Young-diagram inequalities for the SU(3) dimerized J₁–J₂ chain

For each n ∈ ℤ, the sites aₙ and bₙ have three states (colours), P swaps two sites, and

H = Σₙ [4 P(aₙ, bₙ) + 8 P(bₙ, aₙ₊₁) − 3 [P(aₙ, aₙ₊₁) + P(bₙ, bₙ₊₁)]].

Bound the ground-state energy per cell, e, in exact rationals.

Bounds and percentage ranges are rounded outwards (lower ends down, upper ends up). The gap and percentages come from the printed bounds.

Averaged over n, let x = ⟨P(aₙ, bₙ)⟩, y = ⟨P(bₙ, aₙ₊₁)⟩ and z = ⟨P(aₙ, aₙ₊₁) + P(bₙ, bₙ₊₁)⟩/2, so that e = 4x + 8y − 6z. A block here is two groups of sites, with one coupling inside each and one between them. The sum P(A) of all swaps in a group equals Σ(column − row) over the boxes of its Young diagram, which has at most three rows and is written by row lengths. The swaps across are P(A; B) = P(A ∪ B) − P(A) − P(B), and α⊗β → γ gives the diagrams of A, B and A ∪ B. A block's lowest level, averaged over its images under the lattice's symmetries, is a linear inequality on the means, and a linear program combines these.

Single bonds give x ≥ −1, y ≥ −1 and z ≤ 1, so e ≥ −4 − 8 − 6 = −18.

Blocks of three sites:
- 2P(a₁, a₂; b₁) − P(a₁, a₂) is least for [11]⊗[1] → [111], at 2(−3 + 1) − (−1) = −3, tied with [2]⊗[1] → [21], so 2x + 2y − z ≥ −3 (the last optimum had −5).
Then e = 2(2x + 2y − z) + 4y − 4z ≥ −6 − 4 − 4 = −14. An optimal point is x = 0, y = −1, z = 1. Such blocks of four, five or six gain nothing in x, y and z alone.

All two-group blocks of up to six among seven consecutive sites (ordered a₁, b₁, a₂, …), with 9 unknowns, stay at −14.

From above, take products of antisymmetrized blocks. A swap is −1 inside one, and between blocks its mean is the chance of equal colours. Periods of 1, 2, 3 and 4 cells were searched.
- Single sites, repeated every cell: give colour 1 to a₁ and colour 2 to b₁. Then x = 0, y = 0 and z = 1, so e ≤ −6.
- Pairs, repeated every cell: antisymmetrize b₁a₂ in colours {1, 2}. Then x = 1/2, y = −1 and z = 1/2, so e ≤ −9.
- Up to three sites: nothing lower was found.

Numerically, weighted clusters of 9 sites certify e ≥ −11.133 (5 s), and a matrix-product state of bond dimension 32 certifies e ≤ −11.061 (1 s). The gap between the rational bounds −14 and −9 is 5.00, about 38% of the best upper bound's depth below the infinite-temperature energy of 2. By the numerical bounds, the rational lower bound's own error is 57 to 59% of that gap.

The matrix-product state has x = 0.0472, y = −0.7849 and z = 0.8285 (uncertified). Its excess over −14 is the sum of each inequality's slack times its multiplier:

inequality | slack | multiplier | product
2x + 2y − z ≥ −3 | 0.6961 | 2 | 1.3922
y ≥ −1 | 0.2151 | 4 | 0.8604
z ≤ 1 | 0.1715 | 4 | 0.6860

These products, from the rounded means, add up to 2.9386.

With coupling J on the z bonds, e = 4x + 8y + 2Jz. Other blocks then matter too:
- P(b₁, a₃; a₂, b₂) is least for [11]⊗[2] → [211], at −2 + 1 − 1 = −2, tied with [2]⊗[11] → [211] and [2]⊗[2] → [22], so y + z ≥ −1.

J | optimal x, y, z | e ≥
−32 to −1 | 0, −1, 1 | −8 + 2J
−1 to 0 | −1/2, −1, 0 | −10